The ground-state spin of Cu₁₅ as a 15-site fragment of the triangular lattice

All 15 sites are Cu²⁺ (s = 1/2). H = Σ J Sᵢ·Sⱼ over 26 bonds (model values, cm⁻¹):
J = 40 on 1–2, 1–4, 1–5, 2–3, 2–5, 2–6, 3–6, 3–7, 4–5, 5–6, 5–8, 6–7, 6–8, 8–10, 8–11, 9–10, 9–13, 10–11, 10–13, 10–14, 11–12, 11–14, 11–15, 12–15, 13–14, 14–15
Without diagonalizing, which total spin from 1/2 to 15/2 has the least energy E(S)? M is the total Sᶻ.

Bounds are rounded outwards (lower ones down, upper ones up). Differences and the percentage come from the printed bounds.

Lieb–Mattis fails on the loop 1–2–5–1, with its 3 antiferromagnetic bonds. A best collinear state turns 2, 4, 7, 8, 9, 12, 14 down and frustrates 1–5, 3–6, 5–6, 10–11, 10–13, 11–15, for an energy −260 + 2×60 = −140 and |M| = 1/2. A matrix-product state certifies E(1/2) ≤ −266.53. Any sector with a lower bound above that is out.

Split H − 82.5M into solvable pieces, whose minima add up to a lower bound. S(A) sums the spins on the sites A, and a ⊗ b → c gives the sizes of two spins and of their sum. M′ is a piece's own M:
  7.5 S₁·S₂ − 7.5M′ is least at 1/2 ⊗ 1/2 → 0: 7.5×(−0.75) − 7.5×0 = −5.625; likewise S₂·S₃, S₁₃·S₁₄ and S₁₄·S₁₅
  22.5 S₁·S₄ − 22.5M′ is least at 1/2 ⊗ 1/2 → 0: 22.5×(−0.75) − 22.5×0 = −16.875; likewise S₃·S₇, S₉·S₁₃ and S₁₂·S₁₅
  15 S₄·S₅ − 15M′ is least at 1/2 ⊗ 1/2 → 0: 15×(−0.75) − 15×0 = −11.25; likewise S₆·S₇, S₉·S₁₀ and S₁₁·S₁₂
  5 S₁·S(2,4) − 7.5M′ is least at 1/2 ⊗ 1 → 1/2: 5×(−1) − 7.5×(1/2) = −8.75; likewise S₃·S(2,7), S₁₃·S(9,14) and S₁₅·S(12,14)
  12.5 S₅·S(4,8) − 18.75M′ is least at 1/2 ⊗ 1 → 1/2: 12.5×(−1) − 18.75×(1/2) = −21.875; likewise S₆·S(7,8), S₁₀·S(8,9) and S₁₁·S(8,12)
  13.75 S(1,2,5)² − 26.25M′ is least at spin 1/2: 13.75×0.75 − 26.25×(1/2) = −2.8125; likewise S(2,3,6)², S(10,13,14)² and S(11,14,15)²
  6.25 S(1,4,5)² − 18.75M′ is least at spin 1/2: 6.25×0.75 − 18.75×(1/2) = −4.6875; likewise S(3,6,7)², S(9,10,13)² and S(11,12,15)²
  6.25 S(2,5,6)² is least at spin 1/2: 6.25×0.75 = 4.6875; likewise S(10,11,14)²
  13.75 S(5,6,8)² − 3.75M′ is least at spin 1/2: 13.75×0.75 − 3.75×(1/2) = 8.4375; likewise S(8,10,11)²
Bonds in several pieces get their full J: 27.5 + 7.5 + 5 = 40 on 1–2; 22.5 + 12.5 + 5 = 40 on 1–4; 27.5 + 12.5 = 40 on 1–5, 2–5, 5–6, 5–8; 15 + 2×12.5 = 40 on 4–5 (and bonds equivalent by symmetry). The pieces' fields total 26.25 + 22.5 + 18.75 + 2×7.5 = 82.5 on 1, 3, 13, 15; 2×26.25 + 4×7.5 = 82.5 on 2, 14; 22.5 + 2×18.75 + 15 + 7.5 = 82.5 on 4, 7, 9, 12; 26.25 + 2×18.75 + 15 + 3.75 = 82.5 on 5, 6, 10, 11; 4×18.75 + 2×3.75 = 82.5 on 8. Subtract the squares' s(s+1) terms, 270. The sum is −4×5.625 − 4×16.875 − 4×11.25 − 4×8.75 − 4×21.875 − 4×2.8125 − 4×4.6875 + 2×4.6875 + 2×8.4375 − 270 = −531.25, so at M = S, E(S) ≥ −531.25 + 82.5S. That reaches −266.53 at S ≈ 3.21, and excludes S ≥ 7/2.

A moment bound minimizes ⟨H⟩ requiring only ⟨O†O⟩ ≥ 0 for spin polynomials O of a given degree (at degree 3, scalars and vectors on connected sites), and that S² acts as S(S+1) in the moments used. Optimality adds two facts about a sector's lowest state: ⟨[H, Sᵢ·Sⱼ×Sₖ]⟩ = 0, and ⟨[O, [H, O]]⟩ ≥ 0 for O = Σ c Sᵢ·Sⱼ. Certified bounds on E(S) (costs are for S = 1/2), with a dash where one wasn't run:
S | multiplets | degree 1 (26 moments, <0.1 s) ≥ | degree 2 (686, 1 s) ≥ | + optimality (686, 2 s) ≥ | + degree 3 (1842, 7 s) ≥ | trial ≤
1/2 | 1430 | −431.17 | −271.78 | −270.40 | −266.90 | −266.53
3/2 | 2002 | −415.35 | −254.51 | −251.66 | −244.71 | −242.04
5/2 | 1638 | −388.12 | −217.95 | – | – | –
The spins not listed are already excluded.

Degree 1 removes none; degree 2 removes S = 3/2 and 5/2. E(1/2) is enclosed to 0.37 cm⁻¹ (0.14% of 266.53). So the ground state has S = 1/2, as the collinear state suggests. The lowest level of another spin lies between −244.71 + 266.53 = 21.82 and −242.04 + 266.9 = 24.86 cm⁻¹ higher.

Uncertified, symmetrized ⟨Sᵢ·Sⱼ⟩ at S = 1/2 in the last relaxation (trial state in brackets), for one bond of each symmetry class: −0.36 (−0.36) on 1–2, −0.51 (−0.50) on 1–4, 0.22 (0.22) on 1–5, −0.32 (−0.32) on 2–5, −0.44 (−0.45) on 4–5, 0.12 (0.13) on 5–6, −0.32 (−0.32) on 5–8.